LiHe₂⁶⁺ as an isosceles triangle with an apex of 120°: a lower bound from the local energy, built term by term

An electron moves around these fixed nuclei, with positions (x, y, z) in bohr:
  1: charge 3 at (−0.112, 0, 0)
  2: charge 2 at (0.188, 0.52, 0)
  3: charge 2 at (0.188, −0.52, 0)
E is the ground-state energy. In atomic units, without the constant repulsion between the nuclei, H = −∇²/2 + V, where V is the sum over the nuclei of −(charge)/(distance from the nucleus). Write Δ for ∇².
A variational calculation with many Gaussians gives E ≈ −11.165 (computed). The task is to prove a lower bound without a basis set.

Terms that are alike share a coefficient, and are written as sums:
  Σ is over all the nuclei
  Σ_A is over nucleus 1
  Σ_B is over nuclei 2 and 3
  Σ_K is over the pairs (1, 2) and (1, 3), 0.60 apart
  Σ_L is over the pair (2, 3), 1.0 apart
  Σ_T is over the triple (1, 2, 3)
Inside a sum, a, b and d are the electron's distances from the first, second and third nucleus. So |∇a| = 1 and Δa = 2/a, and c = ∇a·∇b is the cosine of the angle between the directions to the two nuclei. Also r² = x² + y² + z².

The local energy of φ = exp(−S) is
  W = Hφ/φ = V + ΔS/2 − |∇S|²/2.
For any state ψ, integration by parts gives ⟨ψ|H − W|ψ⟩ = ∫|∇ψ − ψ∇φ/φ|²/2 ≥ 0, so E ≥ inf W (Barta's inequality). Here S must be finite inside the region. It may have cusps, but no kink across a surface, which would add a delta function to W. W is concave in the coefficients of S, so optimizing them is a convex problem with one constraint for each configuration, and only a few constraints are active. Adding a multiple of f to S changes W at the rate Δf/2 − ∇S·∇f. It can raise the best bound by at most its coefficient times the sum of these rates, weighted by the active constraints' Lagrange multipliers. Limits are for ε → 0⁺. Where W diverges, the constraint is that its leading coefficient is not negative, and the rates are those of that coefficient. The rates use the printed coefficients. Multipliers and optimized values are only computed. The multipliers add up to 1, apart from those where W diverges, and negligible ones are left out. “Proved” means that W ≥ the bound was verified for all configurations by interval arithmetic on boxes, with 1/r as a coordinate far away, and with each pole bounded through its coefficient. Proved bounds are rounded down, and the gaps and their percentages come from the bounds and E as printed.

Start with S = α Σ_A(a) + β Σ_B(a), a product of orbitals on all the nuclei. W's poles at the nuclei must not be negative, so α ≥ 3 and β ≥ 2. But far away all the ∇a are parallel, so |∇S|² tends to at least 49, and the best bound is only −49/2. S needs each cusp only near its own nucleus.

Each new term comes from a scan of simple ones, with additive constants sized from the variational calculation. Every candidate in turn is added, with all the coefficients roughly optimized, and one is picked by how close its bound comes to the computed E, with a penalty for a long formula. The other candidates shown are sampled afterwards, favouring those that gain, but leaving out any that beat it or nearly tie. Pairs of the candidates shown are tried too, though some may be skipped. A pair is kept only if it looks clearly better than those tried that include the term picked and have no tiny coefficient. The search also tries dropping a term that it added earlier. These tries are reported only when they are adopted.

Round 1. About 180 candidates are tried for a term γf, including these:
  f = ln(Σ(exp(−2.5a))), for which, with m for the sum, ∇m = Σ((−2.5 exp(−2.5a))∇a), Δm = Σ((6.25 − 5/a) exp(−2.5a)) and Δf = Δm/m − |∇m|²/m².
  f = ln(2 Σ_A(exp(−3a)) + Σ_B(exp(−3a))).
  f = Σ_B(ln(1 + a)), Δf = Σ_B(2/(a(1 + a)) − 1/(1 + a)²).
  f = Σ_K((a − b)³), Δf = Σ_K(−6a²/b + 30a + 6b²/a − 30b − 12ac + 12bc).
  f = Σ_K(ln(0.2 + ab)), Δf = Σ_K(2a/(b(0.2 + ab)) + 2b/(a(0.2 + ab)) + 2c/(0.2 + ab) − a²/(0.2 + ab)² − b²/(0.2 + ab)² − 2abc/(0.2 + ab)²).
With all the coefficients optimized again:
  f | best γ | bound
  ln(Σ(exp(−2.5a))) | −0.97 | −11.78
  ln(2 Σ_A(exp(−3a)) + Σ_B(exp(−3a))) | −0.76 | −11.49
  Σ_B(ln(1 + a)) | 7.3 | −15.15
  Σ_K((a − b)³) | no gain (meaning under about 1% of what is left to gain)
  Σ_K(ln(0.2 + ab)) | 0.71 | −12.96
Keep ln(2 Σ_A(exp(−3a)) + Σ_B(exp(−3a))), so that S = α Σ_A(a) + β Σ_B(a) + γ ln(2 Σ_A(exp(−3a)) + Σ_B(exp(−3a))).
With γ = −0.76, β = 0.37 and α = 1.12, E ≥ −11.5 is proved, which leaves a gap of 0.34 to the computed E.
At the optimum, the active constraints are:
  (1) (−0.21, 0.31, 0), 0.33 from nucleus 1: multiplier 0.81
  (2) (−0.29, 0, 0), 0.18 from nucleus 1: multiplier 0.08
  (3) (0.31, 0, 0), 0.42 from nucleus 1: multiplier 0.07
  (4) (0.21, 0.6, 0), 0.083 from nucleus 2: multiplier 0.04

Round 2. About 160 candidates are tried for a term δf, including these:
  f = Σ_L(ln(0.5 + ab)), Δf = Σ_L(2a/(b(0.5 + ab)) + 2b/(a(0.5 + ab)) + 2c/(0.5 + ab) − a²/(0.5 + ab)² − b²/(0.5 + ab)² − 2abc/(0.5 + ab)²).
  f = Σ_T(ln(a + b + d)).
  f = Σ_B(ln(0.5 + a²)), Δf = Σ_B(6/(0.5 + a²) − 4a²/(0.5 + a²)²).
  f = Σ_K(a/(1 + b)), Δf = Σ_K(2/(a(1 + b)) − 2a/(b(1 + b)²) − 2c/(1 + b)² + 2a/(1 + b)³).
With all the coefficients optimized again:
  f | rates at (1), (2), (3), (4) | weighted sum | best δ | bound
  Σ_L(ln(0.5 + ab)) | 0.15, −2.2, 0.48, 14 | 0.54 | no gain
  Σ_T(ln(a + b + d)) | −0.93, −1.4, 0.85, 0.050 | −0.80 | −0.22 | −11.36
  Σ_B(ln(0.5 + a²)) | −0.105, −3.22, 4.03, 0.451 | −0.043 | no gain
  Σ_K(a/(1 + b)) | −0.099, 1.9, −1.0, −8.2 | −0.33 | −0.40 | −11.39
Keep Σ_T(ln(a + b + d)), so that S = α Σ_A(a) + β Σ_B(a) + γ ln(2 Σ_A(exp(−3a)) + Σ_B(exp(−3a))) + δ Σ_T(ln(a + b + d)).
With δ = −0.22, γ = −0.75, β = 0.54 and α = 1.255, E ≥ −11.364 is proved, which leaves a gap of 0.20.
At the optimum, the active constraints are:
  (1) (0.2, 0, 0), 0.31 from nucleus 1: multiplier 0.45
  (2) (−0.27, 0, 0), 0.16 from nucleus 1: multiplier 0.21
  (3) (0.24, 0.78, 0), 0.27 from nucleus 2: multiplier 0.21
  (4) (−0.37, 0.37, 0), 0.45 from nucleus 1: multiplier 0.13

Round 3. About 160 candidates are tried for a term ηf, including these:
  f = Σ_L((a − b)⁴), Δf = Σ_L(8(a − b)³/a − 8(a − b)³/b + 24(1 − c)(a − b)²).
  f = Σ_K(1/(a² + b²)), Δf = Σ_K(−12/(a² + b²)² + 8a²/(a² + b²)³ + 8b²/(a² + b²)³ + 16abc/(a² + b²)³).
  f = Σ_K(a/(1 + b)).
  f = ln(0.7 Σ_A(exp(−6a)) + Σ_B(exp(−6a))).
With all the coefficients optimized again:
  f | rates at (1), (2), (3), (4) | weighted sum | best η | bound
  Σ_L((a − b)⁴) | 0, 0, −13, 0.93 | −2.6 | −0.030 | −11.319
  Σ_K(1/(a² + b²)) | −3.5, 30, 18, 24 | 12 | 0.00065 | −11.350
  Σ_K(a/(1 + b)) | 0.460, 2.75, −3.22, −1.44 | −0.079 | −0.17 | −11.352
  ln(0.7 Σ_A(exp(−6a)) + Σ_B(exp(−6a))) | 5.3, −12, 3.3, 12 | 2.1 | 0.031 | −11.302
Keep ln(0.7 Σ_A(exp(−6a)) + Σ_B(exp(−6a))), so that S = α Σ_A(a) + β Σ_B(a) + γ ln(2 Σ_A(exp(−3a)) + Σ_B(exp(−3a))) + δ Σ_T(ln(a + b + d)) + η ln(0.7 Σ_A(exp(−6a)) + Σ_B(exp(−6a))).
With η = 0.03, δ = −0.23, γ = −0.84, β = 0.514 and α = 1.204, E ≥ −11.305 is proved, which leaves a gap of 0.14.
At the optimum, the active constraints are:
  (1) (−0.25, 0.56, 0), 0.44 from nucleus 2: multiplier 0.33
  (2) (0.19, 0.21, 0), 0.31 from nucleus 2: multiplier 0.2
  (3) (0.16, 0, 0), 0.27 from nucleus 1: multiplier 0.18
  (4) (−0.26, 0, 0), 0.15 from nucleus 1: multiplier 0.18
  (5) (0.22, 0.76, 0), 0.24 from nucleus 2: multiplier 0.11

Round 4. About 150 candidates are tried for a term ζf, including these:
  f = z²/(0.2 + r²), Δf = 2/(0.2 + r²) − 14z²/(0.2 + r²)² + 8r²z²/(0.2 + r²)³.
  f = Σ_L(ln(0.5 + ab)).
  f = x/√(0.5 + r²), Δf = 3r²x/((0.5 + r²)²√(0.5 + r²)) − 5x/((0.5 + r²)√(0.5 + r²)).
  f = x/√(0.05 + r²), Δf = 3r²x/((0.05 + r²)²√(0.05 + r²)) − 5x/((0.05 + r²)√(0.05 + r²)).
With all the coefficients optimized again:
  f | rates at (1), (2), (3), (4), (5) | weighted sum | best ζ | bound
  z²/(0.2 + r²) | 1.7, 3.6, 4.4, 3.7, 1.2 | 2.9 | 0.012 | −11.269
  Σ_L(ln(0.5 + ab)) | −1.8, 2.8, 1.5, −2.0, −1.7 | −0.31 | −0.027 | −11.297
  x/√(0.5 + r²) | 2.1, −3.4, −4.4, 5.8, −0.61 | 0.20 | no gain
  x/√(0.05 + r²) | 2.3, −9.6, −21, 15, −0.30 | −2.3 | −0.0046 | −11.299
Keep z²/(0.2 + r²), so that S = α Σ_A(a) + β Σ_B(a) + γ ln(2 Σ_A(exp(−3a)) + Σ_B(exp(−3a))) + δ Σ_T(ln(a + b + d)) + η ln(0.7 Σ_A(exp(−6a)) + Σ_B(exp(−6a))) + ζz²/(0.2 + r²).
With ζ = 0.012, η = 0.03, δ = −0.24, γ = −0.84, β = 0.519 and α = 1.205, E ≥ −11.272 is proved, which leaves a gap of 0.11.
The search went further, but those steps are left out, as each gained little or was not proved.

In all, S = 1.205 Σ_A(a) + 0.519 Σ_B(a) − 0.84 ln(2 Σ_A(exp(−3a)) + Σ_B(exp(−3a))) − 0.24 Σ_T(ln(a + b + d)) + 0.03 ln(0.7 Σ_A(exp(−6a)) + Σ_B(exp(−6a))) + 0.012z²/(0.2 + r²)
gives E ≥ −11.272. The gap is 0.96% of the binding energy, −E.